The saturation field of the spin-1 XX chain with single-ion anisotropy

Each site n ∈ ℤ has a spin Sₙ of length 1 (ħ = 1), and

H = H₀ − h Sᶻ_total, with H₀ = Σₙ [SˣₙSˣₙ₊₁ + SʸₙSʸₙ₊₁ − (Sᶻₙ)²].

Bracket h_sat, the least h at which the polarized state is a ground state.

Bounds are rounded outwards (lower ones down, upper ones up), sometimes with a tiny safety margin.

The polarized state has ⟨H₀⟩ = −1 per site. A magnon (one spin lowered by a step) of momentum k costs h + T(k), with T(k) = 1 + 2 cos k.

With u = cos k, h + T = h + 2u + 1. This is h + 3 at k = 0 and h − 1 at k = π. Over all k, the largest root in h occurs at k = π. Below it a magnon lowers the energy, so h_sat ≥ h₁ = 1, where h + T = 2(u + 1).

For each spin let ν = s − Sᶻ and β = S⁺/√(2s). Then, summing the quadratic form over sites, H = const + β†(h + T)β + V, with

V = Σₙ (h − 1) νₙ(νₙ − 1)/2.

At h = 1, with |A|² = A†A, β†(h + T)β = Σₙ [(1/2) |S⁺ₙ + S⁺ₙ₊₁|²]. Every part is nonnegative at h₁, so h_sat = h₁ exactly.

For comparison, H is the sum of the translates of

K = Sˣ₁Sˣ₂ + Sʸ₁Sʸ₂ − (1/2) [(Sᶻ₁)² + (Sᶻ₂)²] − h[(1/2) (Sᶻ₁ + Sᶻ₂)],

whose polarized state lies below all its states with 1, 2, 3 and 4 magnons beyond h ≈ 1.00000, 1.00000, 0.333 and 0.000, so h_sat ≤ 1.00001.

With coupling g on (Sᶻₙ)², and 2, 3 and 4 magnons kept within spans of only 32, 16 and 10 sites, which can understate or hide their binding:

g | h₁ | reached at | from 2 to 4 magnons | best upper bound on S₁…S₄
−0.25 | 1.75 | k = π | not needed | 1.7501
−0.5 | 1.5 | k = π | not needed | 1.5001
−1.5 | 0.5 | k = π | 0.6666 (N = 2) | 0.7414